Three-index conditions on a few orbitals: H₂CNSH, (6e, 6o)

The model geometry is planar Cs, with these bond lengths in Å: C–N 1.27; N–S 1.70; C–H1 1.10; C–H2 1.09; S–H3 1.34. Angles: S–N–C 118°, H1–C–N 125°, H2–C–N 117°, H3–S–N 95°. Dihedrals: S–N–C–H1 0°, H3–S–N–C 180°. H is the Coulomb Hamiltonian of 6 electrons in the 6 natural orbitals of a ¹A′ CASSCF/cc-pVDZ solution, with 13 inner orbitals (11 a′, 2 a″) kept full. This finite model is defined by its integrals in double precision, and its lower bounds say nothing about the continuum.

Orbitals (Cs labels; main atomic weights):
1 (a′): σ(C–N, C–H2); N 2p 31%, C 2s 26%, H2 1s 20%
2 (a′): σ(C–N, C–H2); C 2p 49%, H2 1s 23%
3 (a″): π(C–N); N 2p 52%, C 2p 46%
4 (a″): π*(C–N); C 2p 53%, N 2p 44%
5 (a′): σ*(C–N, C–H2); C 2s 38%, H2 1s 17%, N 2p 16%
6 (a′): σ*(C–N, C–H2); C 2p 43%, H2 1s 36%

The determinant Φ with occupations |222000⟩ lies at −491.5503 hartree. E is H's lowest singlet eigenvalue, in millihartree (mEh) from there, and −E will be called the correlation energy. On which orbitals must T1 and T2′ be imposed to mend the DQG lower bound?

Energy bounds are rounded outwards (lower ones down, upper ones up). The gaps and percentages that follow come from the printed numbers.

⟨H⟩ is linear in the one- and two-electron density matrices (the moments), so its minimum under conditions that every state obeys is a lower bound, here certified in interval arithmetic. The minimizing moments are called the optimum. With annihilators a, occupations n = a†a and their total N, ⟨B†B⟩ ≥ 0 for any linear combination B of monomials aa (D), a†a† (Q) or a†a (G). For aaa (T1) or a†aa (T2), the three-electron terms cancel in ⟨B†B + BB†⟩ ≥ 0. T2′ is ⟨B†B + CC†⟩ ≥ 0, where C is of type a†aa and B adds single annihilators to it. The moments are spin-invariant, and obey the sum rules ⟨X(N − 6)⟩ = ⟨XS_z⟩ = 0 for X = 1 or a†a.

Full CI (95 ¹A′ functions) gives a state Ψ with the leading weights |222000⟩ 0.945, |220200⟩ 0.030, |121110⟩ 0.0052, |112011⟩ 0.0046, |211101⟩ 0.0037, |202002⟩ 0.0028 and occupations 1.983, 1.980, 1.926, 0.075, 0.020, 0.018. Ψ proves E ≤ −85.0624 and is numerically exact, so a lower bound's gap to that is its own slack. DQG gives E ≥ −90.29 in 0.06 s, a gap of 5.2276 mEh, or 6.1% of the correlation energy.

Restricted to k orbitals, T1 and T2′ are matrices with one row for each operator, or k(2k² − k + 1) spin-adapted rows. The DQG optimum, with (uncertified) occupations 1.980, 1.978, 1.919, 0.082, 0.021, 0.020, violates them by over 10⁻⁵ on 2 of the 15 pairs, 12 of the 20 triples and 15 of the 15 quadruples of orbitals. An eigenvalue is the least value of a condition's mean square over B with coefficients of norm 1. Each line below adds the conditions on one of the most violated sets to DQG, or on all sets of a size at once, as separate matrices.
orbitals | rows | lowest eigenvalue | E ≥ | DQG gap closed
{5,6} | 14 | −0.00089 | −90.28 | 0.2%
{3,4} | 14 | −0.00019 | −90.29 | 0%
{2,5,6} | 48 | −0.0017 | −90.08 | 4.0%
{4,5,6} | 48 | −0.0015 | −90.23 | 1.1%
{1,2,5} | 48 | −0.0014 | −90.14 | 2.9%
{1,2,5,6} | 116 | −0.0034 | −88.48 | 35%
{2,3,4,6} | 116 | −0.0031 | −89.83 | 8.8%
{1,3,4,5} | 116 | −0.0021 | −89.80 | 9.4%
{2,3,5,6} | 116 | −0.0021 | −90.00 | 5.5%
all pairs | 210 | – | −90.28 | 0.2%
all triples | 960 | – | −89.48 | 15%
all quadruples | 1740 | – | −87.77 | 48%

Now grow the best of those quadruples, 1, 2 [σ(C–N, C–H2)] and 5, 6 [σ*(C–N, C–H2)], by adding each time the orbital that exposes the lowest eigenvalue. The DQG optimum violates T1 on the set. Take B₁ = a₅↓a₅↑a₂↑, B₂ = a₆↓a₅↑a₂↑ and B₃ = a₆↓a₆↑a₂↑ (braces are anticommutators).
rounded mean of | Ψ | DQG
{B₁†, B₁} = n₂↑n₅↑n₅↓ + (1−n₂↑)(1−n₅↑)(1−n₅↓) = 1 − n₂↑ − n₅↑ − n₅↓ + n₂↑n₅↑ + n₂↑n₅↓ + n₅↑n₅↓ | 0.0074 | 0.0066
{B₂†, B₂} = n₂↑n₅↑n₆↓ + (1−n₂↑)(1−n₅↑)(1−n₆↓) | 0.0048 | 0.0035
{B₃†, B₃} = n₂↑n₆↑n₆↓ + (1−n₂↑)(1−n₆↑)(1−n₆↓) | 0.0034 | 0.0017
{B₁†, B₂} = [n₂↑n₅↑ − (1−n₂↑)(1−n₅↑)]a†₅↓a₆↓ = −(1 − n₂↑ − n₅↑)a†₅↓a₆↓ | −0.0008 | −0.0009
{B₁†, B₃} = [n₂↑ + (1−n₂↑)]a†₅↑a†₅↓a₆↓a₆↑ = a†₅↑a†₅↓a₆↓a₆↑ | 0.0029 | 0.0037
{B₂†, B₃} = [n₂↑n₆↓ − (1−n₂↑)(1−n₆↓)]a†₅↑a₆↑ = −(1 − n₂↑ − n₆↓)a†₅↑a₆↑ | 0.0021 | 0.0021
For B = B₁ + B₂ − 2B₃, the last column gives ⟨B†B + BB†⟩ = 0.0066 + 0.0035 + 4×0.0017 − 2×0.0009 − 4×0.0037 − 4×0.0021 = −0.0081, against 0.0042 in Ψ.
The DQG optimum violates T2′ on the set. Take B₁ = a†₂↓a₆↑a₁↑ and B₂ = a†₂↓a₅↑a₂↑.
rounded mean of | Ψ | DQG
{B₁†, B₁} = n₁↑(1−n₂↓)n₆↑ + (1−n₁↑)n₂↓(1−n₆↑) = n₂↓ − n₁↑n₂↓ + n₁↑n₆↑ − n₂↓n₆↑ | 0.00812 | 0.00936
{B₂†, B₂} = n₂↑(1−n₂↓)n₅↑ + (1−n₂↑)n₂↓(1−n₅↑) | 0.00513 | 0.00339
{B₁†, B₂} = [(1−n₂↓) + n₂↓]a†₁↑a†₆↑a₅↑a₂↑ = a†₁↑a†₆↑a₅↑a₂↑ | −0.00569 | −0.00606
In the last column the cross term's size exceeds the Cauchy–Schwarz limit √(0.00936×0.00339) = 0.00563. For B = B₁ + 2B₂, ⟨B†B + BB†⟩ = 0.00936 + 4×0.00339 − 4×0.00606 = −0.00132, against 0.00588 in Ψ. With 116 rows on {1,2,5,6} (0.1 s), E ≥ −88.48: 35% of the DQG gap is closed.

Adding orbital 3 or 4 would expose an eigenvalue of −0.0022 or −0.0019, so 3 [π(C–N)] is next. The previous optimum violates T1 on the enlarged set. Take B₁ = a₆↑a₃↑a₁↑, B₂ = a₅↑a₃↑a₂↑, B₃ = a₆↑a₃↑a₂↑ and B₄ = a₅↑a₃↑a₁↑.
rounded mean of | Ψ | optimum
{B₁†, B₁} = n₁↑n₃↑n₆↑ + (1−n₁↑)(1−n₃↑)(1−n₆↑) = 1 − n₁↑ − n₃↑ − n₆↑ + n₁↑n₃↑ + n₁↑n₆↑ + n₃↑n₆↑ | 0.00624 | 0.00667
{B₂†, B₂} = n₂↑n₃↑n₅↑ + (1−n₂↑)(1−n₃↑)(1−n₅↑) | 0.00570 | 0.00625
{B₃†, B₃} = n₂↑n₃↑n₆↑ + (1−n₂↑)(1−n₃↑)(1−n₆↑) | 0.00249 | 0.00311
{B₄†, B₄} = n₁↑n₃↑n₅↑ + (1−n₁↑)(1−n₃↑)(1−n₅↑) | 0.00290 | 0.00290
{B₁†, B₂} = [n₃↑ + (1−n₃↑)]a†₁↑a†₆↑a₅↑a₂↑ = a†₁↑a†₆↑a₅↑a₂↑ | −0.00569 | −0.00624
{B₁†, B₃} = [n₃↑n₆↑ − (1−n₃↑)(1−n₆↑)]a†₁↑a₂↑ = −(1 − n₃↑ − n₆↑)a†₁↑a₂↑ | −0.00190 | −0.00082
{B₁†, B₄} = [n₁↑n₃↑ − (1−n₁↑)(1−n₃↑)]a†₆↑a₅↑ = −(1 − n₁↑ − n₃↑)a†₆↑a₅↑ | 0.00023 | −0.00083
{B₂†, B₃} = [n₂↑n₃↑ − (1−n₂↑)(1−n₃↑)]a†₅↑a₆↑ = −(1 − n₂↑ − n₃↑)a†₅↑a₆↑ | 0.00116 | 0.00030
{B₂†, B₄} = [n₃↑n₅↑ − (1−n₃↑)(1−n₅↑)]a†₂↑a₁↑ = −(1 − n₃↑ − n₅↑)a†₂↑a₁↑ | 0.00067 | 0.00191
{B₃†, B₄} = [n₃↑ + (1−n₃↑)]a†₂↑a†₆↑a₅↑a₁↑ = a†₂↑a†₆↑a₅↑a₁↑ | −0.00232 | −0.00262
For B = 2B₁ + 3B₂ − 2B₃ − 3B₄, the last column gives ⟨B†B + BB†⟩ = 4×0.00667 + 9×0.00625 + 4×0.00311 + 9×0.00290 − 12×0.00624 + 8×0.00082 + 12×0.00083 − 12×0.00030 − 18×0.00191 − 12×0.00262 = −0.00631, against 0.00266 in Ψ.
The previous optimum violates T2′ on the enlarged set. Take B₁ = a†₃↓a₅↑a₂↑, B₂ = a†₃↓a₆↑a₁↑ and B₃ = a†₃↓a₆↑a₂↑.
rounded mean of | Ψ | optimum
{B₁†, B₁} = n₂↑(1−n₃↓)n₅↑ + (1−n₂↑)n₃↓(1−n₅↑) = n₃↓ − n₂↑n₃↓ + n₂↑n₅↑ − n₃↓n₅↑ | 0.00717 | 0.00782
{B₂†, B₂} = n₁↑(1−n₃↓)n₆↑ + (1−n₁↑)n₃↓(1−n₆↑) | 0.00531 | 0.00502
{B₃†, B₃} = n₂↑(1−n₃↓)n₆↑ + (1−n₂↑)n₃↓(1−n₆↑) | 0.00283 | 0.00238
{B₁†, B₂} = [(1−n₃↓) + n₃↓]a†₂↑a†₅↑a₆↑a₁↑ = a†₂↑a†₅↑a₆↑a₁↑ | −0.00569 | −0.00624
{B₁†, B₃} = [n₂↑(1−n₃↓) − (1−n₂↑)n₃↓]a†₅↑a₆↑ = (n₂↑ − n₃↓)a†₅↑a₆↑ | −0.00099 | −0.00016
{B₂†, B₃} = [(1−n₃↓)n₆↑ − n₃↓(1−n₆↑)]a†₁↑a₂↑ = −(n₃↓ − n₆↑)a†₁↑a₂↑ | 0.00020 | −0.00085
For B = 2B₁ + 3B₂ + B₃, the last column gives ⟨B†B + BB†⟩ = 4×0.00782 + 9×0.00502 + 0.00238 − 12×0.00624 − 4×0.00016 − 6×0.00085 = −0.00178, against 0.00826 in Ψ. With 230 rows on {1,2,3,5,6} (0.2 s), E ≥ −87.75: 49% of the DQG gap is closed.

Orbital 4 [π*(C–N)] comes last. The previous optimum violates T1 on the enlarged set. Take B₁ = a₆↑a₄↑a₂↓, B₂ = a₅↑a₄↑a₁↓ and B₃ = a₄↓a₄↑a₃↑.
rounded mean of | Ψ | optimum
{B₁†, B₁} = n₂↓n₄↑n₆↑ + (1−n₂↓)(1−n₄↑)(1−n₆↑) = 1 − n₂↓ − n₄↑ − n₆↑ + n₂↓n₄↑ + n₂↓n₆↑ + n₄↑n₆↑ | 0.0042 | 0.0047
{B₂†, B₂} = n₁↓n₄↑n₅↑ + (1−n₁↓)(1−n₄↑)(1−n₅↑) | 0.0037 | 0.0043
{B₃†, B₃} = n₃↑n₄↑n₄↓ + (1−n₃↑)(1−n₄↑)(1−n₄↓) | 0.0006 | 0.0003
{B₁†, B₂} = [n₄↑ + (1−n₄↑)]a†₂↓a†₆↑a₅↑a₁↓ = a†₂↓a†₆↑a₅↑a₁↓ | −0.0023 | −0.0026
{B₁†, B₃} = [n₄↑ + (1−n₄↑)]a†₂↓a†₆↑a₄↓a₃↑ = a†₂↓a†₆↑a₄↓a₃↑ | 0.0003 | 0.0010
{B₂†, B₃} = [n₄↑ + (1−n₄↑)]a†₁↓a†₅↑a₄↓a₃↑ = a†₁↓a†₅↑a₄↓a₃↑ | 0.0005 | 0.0012
For B = B₁ + B₂ − 2B₃, the last column gives ⟨B†B + BB†⟩ = 0.0047 + 0.0043 + 4×0.0003 − 2×0.0026 − 4×0.0010 − 4×0.0012 = −0.0038, against 0.0025 in Ψ.
The previous optimum violates T2′ on the enlarged set. Take B₁ = a†₆↓a₄↑a₂↑, B₂ = a†₅↓a₄↑a₁↑ and B₃ = a†₄↓a₄↑a₃↑.
rounded mean of | Ψ | optimum
{B₁†, B₁} = n₂↑n₄↑(1−n₆↓) + (1−n₂↑)(1−n₄↑)n₆↓ = n₆↓ + n₂↑n₄↑ − n₂↑n₆↓ − n₄↑n₆↓ | 0.0382 | 0.0382
{B₂†, B₂} = n₁↑n₄↑(1−n₅↓) + (1−n₁↑)(1−n₄↑)n₅↓ | 0.0359 | 0.0364
{B₃†, B₃} = n₃↑n₄↑(1−n₄↓) + (1−n₃↑)(1−n₄↑)n₄↓ | 0.0017 | 0.0011
{B₁†, B₂} = −[n₄↑ + (1−n₄↑)]a†₂↑a†₅↓a₆↓a₁↑ = −a†₂↑a†₅↓a₆↓a₁↑ | 0.0035 | 0.0038
{B₁†, B₃} = −[n₄↑ + (1−n₄↑)]a†₂↑a†₄↓a₆↓a₃↑ = −a†₂↑a†₄↓a₆↓a₃↑ | 0.0042 | 0.0051
{B₂†, B₃} = −[n₄↑ + (1−n₄↑)]a†₁↑a†₄↓a₅↓a₃↑ = −a†₁↑a†₄↓a₅↓a₃↑ | 0.0059 | 0.0065
For B = B₁ + B₂ − 6B₃, the last column gives ⟨B†B + BB†⟩ = 0.0382 + 0.0364 + 36×0.0011 + 2×0.0038 − 12×0.0051 − 12×0.0065 = −0.0174, against 0.0211 in Ψ. With 402 rows on {1,2,3,4,5,6} (0.6 s), E ≥ −85.2219: 97% of the DQG gap is closed, and 0.1595 mEh (0.19% of the correlation energy) is left.

Leaving one orbital out loses part of the full gain, from DQG to T1 and T2′ on all orbitals:
orbital | occupation in Ψ | E ≥ | share of the full gain lost
1 [σ(C–N, C–H2)] | 1.983 | −88.70 | 69%
2 [σ(C–N, C–H2)] | 1.980 | −88.71 | 69%
3 [π(C–N)] | 1.926 | −87.80 | 51%
4 [π*(C–N)] | 0.075 | −87.75 | 50%
5 [σ*(C–N, C–H2)] | 0.020 | −88.76 | 70%
6 [σ*(C–N, C–H2)] | 0.018 | −88.73 | 69%

So 5 of the 6 orbitals, with 57% of the rows, bring 50% of what all 6 gain.